Stretching zero-point energy of 1,1-dibromo-1-chloroethane

Consider the 7 bonds of 1,1-dibromo-1-chloroethane (SMILES CC(Cl)(Br)Br), leaving out all other motion: 1 and 2 are C–Br (1.975 Å, a = 1.62 Å⁻¹); 3 is C–C (1.517 Å, a = 1.76 Å⁻¹); 4 is C–Cl (1.790 Å, a = 1.74 Å⁻¹); 5 is C–H (1.099 Å, a = 1.92 Å⁻¹); 6 and 7 are C–H (1.100 Å, a = 1.93 Å⁻¹). With Δrᵢ a bond's extension and aᵢ its Morse parameter, let xᵢ = aᵢΔrᵢ ∈ ℝ, pᵢ = −i∂/∂xᵢ and yᵢ = 1 − exp(−xᵢ). Wilson's kinetic matrix and B3LYP/def2-SVP force constants, rounded and without couplings under 0.4%, give symmetric matrices g and f. In cm⁻¹, H = p·gp + y·fy, with

p·gp = 4.25(p₁² + p₂²) + 8.7p₃² + 5.71p₄² + 66.8p₅² + 67.5(p₆² + p₇²) − 2.4p₁p₂ − 2.7(p₁p₃ + p₂p₃) − 2.6(p₁p₄ + p₂p₄) − 3p₃p₄ − 3.3p₃p₅ − 3.2(p₃p₆ + p₃p₇) − 3.4(p₅p₆ + p₅p₇ + p₆p₇),
y·fy = 21900(y₁² + y₂²) + 36300y₃² + 24600y₄² + 36900y₅² + 36200(y₆² + y₇²) + 6300y₁y₂ + 4000(y₁y₃ + y₂y₃) + 6800(y₁y₄ + y₂y₄) + 4300y₃y₄ + 580y₃y₅ + 780(y₃y₆ + y₃y₇).

Bound its lowest eigenvalue E. All claims are about this model, not about experiment.

Bounds, including any figure marked "at least", are rounded outwards (lower ones down, upper ones up); within lower bounds, ε and d·η/2 are rounded up, and the bonds' energies down. The percentages below come from the printed numbers.

Uncoupled, each bond would be a Morse oscillator with energy √(gᵢᵢfᵢᵢ) − gᵢᵢ/4, in all 2·304.019 + 559.795 + 373.360 + 1553.306 + 2·1546.295 = 6187.089. Since |2gᵢⱼpᵢpⱼ| ≤ ε(gᵢᵢpᵢ² + gⱼⱼpⱼ²) for ε = |gᵢⱼ|/√(gᵢᵢgⱼⱼ), and likewise for f, paying for the cross terms leaves the shares (0.23, 0.23, 0.138, 0.259, 0.879, 0.881, 0.881) of the gᵢᵢ and (0.638, 0.638, 0.756, 0.634, 0.992, 0.989, 0.989) of the fᵢᵢ. So E ≥ 2·116.62 + 181.21 + 151.5 + 1451.38 + 2·1444.25 = 4905.83, and with one quantum in bond 1 the next level is at least 5137.61.

Completing a square with any vector field F(x) gives p·gp ≥ div F − F·g⁻¹F. Take F = N(y − η) for a matrix N with diagonal d, so that div F = Σdᵢ(1 − yᵢ), and put η = f⁻¹d/2. What remains is a quadratic form, and

E ≥ tr N − d·η/2 whenever f − Nᵀg⁻¹N ⪰ 0.

For N = diag(153.3, 153.3, 298.9, 207.1, 1482.8, 1478.8, 1478.8) that matrix has the pivots 13100, 12900, 19100, 11100, 3170, 2300, 7.69, and E ≥ 5253 − 46.20. The choice N = √(gf) makes the matrix vanish. Its trace is half the sum of the harmonic frequencies 401.9, 639.3, 740.4, 1123.6, 3051.2, 3165.5, 3175.3, which before their rounding is at least 6148.62. It has d = (277.97, 277.97, 546.38, 351.76, 1569.41, 1562.57, 1562.57) and η = (0.00433, 0.00433, 0.00610, 0.00542, 0.0212, 0.0215, 0.0215), whose unrounded values give d·η/2 ≤ 54.10.

From above, take the product of exp(−bᵢ(1 − mᵢ)xᵢ + bᵢyᵢ), with b = (71.78, 71.78, 64.59, 65.64, 23.5, 23.16, 23.16) and means ⟨y⟩ = m = (0.00481, 0.00481, 0.00624, 0.00574, 0.0212, 0.0215, 0.0215). Its energy is 3067.09 (kinetic) + 3067.09 (variances) + 54.49 (m·fm). Ritz's method multiplies it by polynomials in y. Each distance below is to the best opposite bound, 6094.52 or 6094.95, relative to the anharmonic correction 54.10.

method | bound | distance | time
N diagonal | ≥ 5206.80 | 1640% | 30 ms
N on bonds that meet (31 entries) | ≥ 6093.1 | 3.4% | 40 ms
N full (49 entries) | ≥ 6094.52 | 0.79% | 10 ms
degree 0 (1 function) | ≤ 6188.7 | 174% | 30 ms
degree 2 (36 functions) | ≤ 6109.9 | 28% | 40 ms
degree 4 (330 functions) | ≤ 6097.7 | 5.9% | 60 ms
degree 6 (1716 functions) | ≤ 6095.41 | 1.6% | 100 ms
degree 8 (6435 functions) | ≤ 6094.95 | 0.79% | 500 ms

Temple's inequality cannot start, since 5137.61 is 957 below the trial energy. So 6094.52 ≤ E ≤ 6094.95 for 1,1-dibromo-1-chloroethane, and the uncoupled value is too high by at least 92.

Forcing some entries of N to zero, and maximizing its trace again, shows what the 5 kinds of pair with the largest |NᵢⱼNⱼᵢ| are worth; the loss is the fall in the lower bound. Couplings are relative to the geometric mean of the diagonal, and the correlation of the y's is the Ritz state's.

pairs | bonds | in g | in f | correlation | loss
(3,4) | C–C, C–Cl | −0.213 | 0.072 | −0.138 | 78
(1,3) (2,3) | C–Br, C–C | −0.222 | 0.071 | −0.143 | 130
(1,2) | C–Br, C–Br | −0.282 | 0.144 | −0.231 | 71
(1,4) (2,4) | C–Br, C–Cl | −0.264 | 0.146 | −0.213 | 110
(3,5) | C–C, C–H | −0.068 | 0.008 | −0.034 | 35

For other masses, recalculate the full N, and the Ritz value at degree 8 with b and m adapted to the new g. A deuteron on bond 5 makes g₅₅ = 35.99 and 5683.37 ≤ E ≤ 5683.80. A deuteron on bond 6 makes g₆₆ = 36.37 and 5685.36 ≤ E ≤ 5685.78. In this model deuterium therefore prefers bond 5 (C–H), by at least 1.5 cm⁻¹.

Gaps and ratios use the printed bounds unless stated. Intermediate decimals and uncertified values are each rounded from full precision. The final lower bound is that of the full N, kept to eight decimals.